The second electron miniband of a GaAs/AlGaAs superlattice with five layers in 14.5 nm

At zero in-plane momentum, an electron's envelope u(z) has H = −(d/dz) p (d/dz) + V, with p = (38.1/m) meV nm² for a relative mass m. These model layers repeat without end:

layer | material | d (nm) | V (meV) | m
1 | Al0.4Ga0.6As | 1 | 330 | 0.1
2 | GaAs | 5 | 0 | 0.067
3 | Al0.1Ga0.9As | 2.5 | 85 | 0.075
4 | Al0.4Ga0.6As | 2 | 330 | 0.1
5 | GaAs | 4 | 0 | 0.067

Enclose miniband 2 for all Bloch vectors, in meV.

All bounds are rounded outwards (lower ones down, upper ones up). Widths, gaps and percentages come from the printed bounds.

A free (Neumann) cut lets u jump, so it can only lower the levels. A hard (Dirichlet) one forces u = 0, and can only raise them. Neither leaves any dependence on the Bloch vector. Cutting all five interfaces leaves boxes with levels V + p(jπ/d)², from j = 0 if free and j = 1 if hard. Here p ≈ 381.0, 568.7, 508.0, 381.0, 568.7 and pπ²/d² ≈ 3760, 224.5, 802.2, 940.1, 350.8. Rounded outwards, the free levels start 0, 0, 85 and the hard ones 225, 351, 888.

Cutting through the middles of layers 1 and 4 leaves two wells.

between layers | lowest free levels ≥ | lowest hard levels ≤
1 and 4 | 47.4, 188.5 | 82.0, 295.1
4 and 1 | 68.4, 341.8 | 165.3, 681.2

Sorted, these put miniband 2 in [68.4, 165.3] and miniband 3 above 188.5, which proves a gap between them.

Each level is certified by a count. A layer's solution with end values u and w gives ⟨H − E⟩ = a(u² + w²) − 2buw, where q = √(|E − V|/p), a = pq cot qd and b = pq/sin qd (hyperbolic if E < V). Adding these forms gives an exact Schur complement, a cyclic matrix in which neighbouring interfaces couple by −b (the last by +b if u is antiperiodic). So the levels below E number Σ ⌊qd/π⌋, over layers with E > V, plus that matrix's negative pivots (Wittrick–Williams).

By Floquet theory the bottom of miniband 2 is the second antiperiodic level. At E = 104.6, with p and q unrounded in the later columns:

layer | E − V | q | qd | a | b
1 | −225.4 | 0.7692 | 0.769 | 453.33 | 345.87
2 | 104.6 | 0.4289 | 2.144 | −157.58 | 290.36
3 | 19.6 | 0.1964 | 0.491 | 186.60 | 211.60
4 | −225.4 | 0.7692 | 1.538 | 321.38 | 131.94
5 | 104.6 | 0.4289 | 1.716 | −35.55 | 246.47

From the interface before layer 1, the diagonal is 417.78, 295.75, 29.02, 507.98, 285.83 and the corner entry 246.47. These rounded entries have pivots 418, 9.4, −8928, 513, 0.75, of the same signs as the exact ones, so the count is 0 + 1 = 1 and the bottom is above 104.6.

The top of miniband 2 is the second periodic level. At E = 121.3:

layer | E − V | q | qd | a | b
1 | −208.7 | 0.7401 | 0.740 | 448.15 | 348.32
2 | 121.3 | 0.4619 | 2.309 | −239.08 | 355.16
3 | 36.3 | 0.2673 | 0.668 | 172.01 | 219.15
4 | −208.7 | 0.7401 | 1.480 | 312.79 | 135.36
5 | 121.3 | 0.4619 | 1.847 | −74.56 | 273.02

From the interface before layer 1, the diagonal is 373.59, 209.07, −67.07, 484.80, 238.23 and the corner entry −273.02. These rounded entries have pivots 374, −116, 1023, 438, −0.34, of the same signs as the exact ones, so the count is 0 + 2 = 2 and the top is below 121.3.

Bisecting on the same count gives the levels for each choice of cut:

cut at | bottom ≥ | top ≤ | excess over the last row's width | time
every interface | 0 | 351 | 2014% | –
every barrier | 68.4 | 165.3 | 484% | 0.2 s
middle of layer 1 only | 78.3 | 140.2 | 273% | 55 ms on average
middle of layer 2 only | 60 | 183 | 641% | –
middle of layer 3 only | 103.9 | 129.2 | 52% | –
middle of layer 4 only | 100.4 | 127.7 | 64% | –
middle of layer 5 only | 102 | 219 | 605% | –
no cut | 104.67 | 121.27 | – | 66 ms

The free cut in layer 1 loses about 26 at the bottom. Adding γu² just after it and subtracting γu² just before it changes nothing in the uncut crystal, but makes the bound 98.13 at γ = −180, 104.67 at γ = −360 and 92.89 at γ = −710 meV nm. These γ are chosen from the uncut crystal's edge state, as about half, once and twice its p(du/dz)/u ≈ −357 there.

With no cut, the bottom is also at most 104.68 and the top at least 121.26, so the width lies in [16.58, 16.60]. Miniband 1 ends in [58.88, 58.89], so the gap below lies in [45.78, 45.80]. Miniband 3 starts in [220.44, 220.45], so the gap above lies in [99.17, 99.19].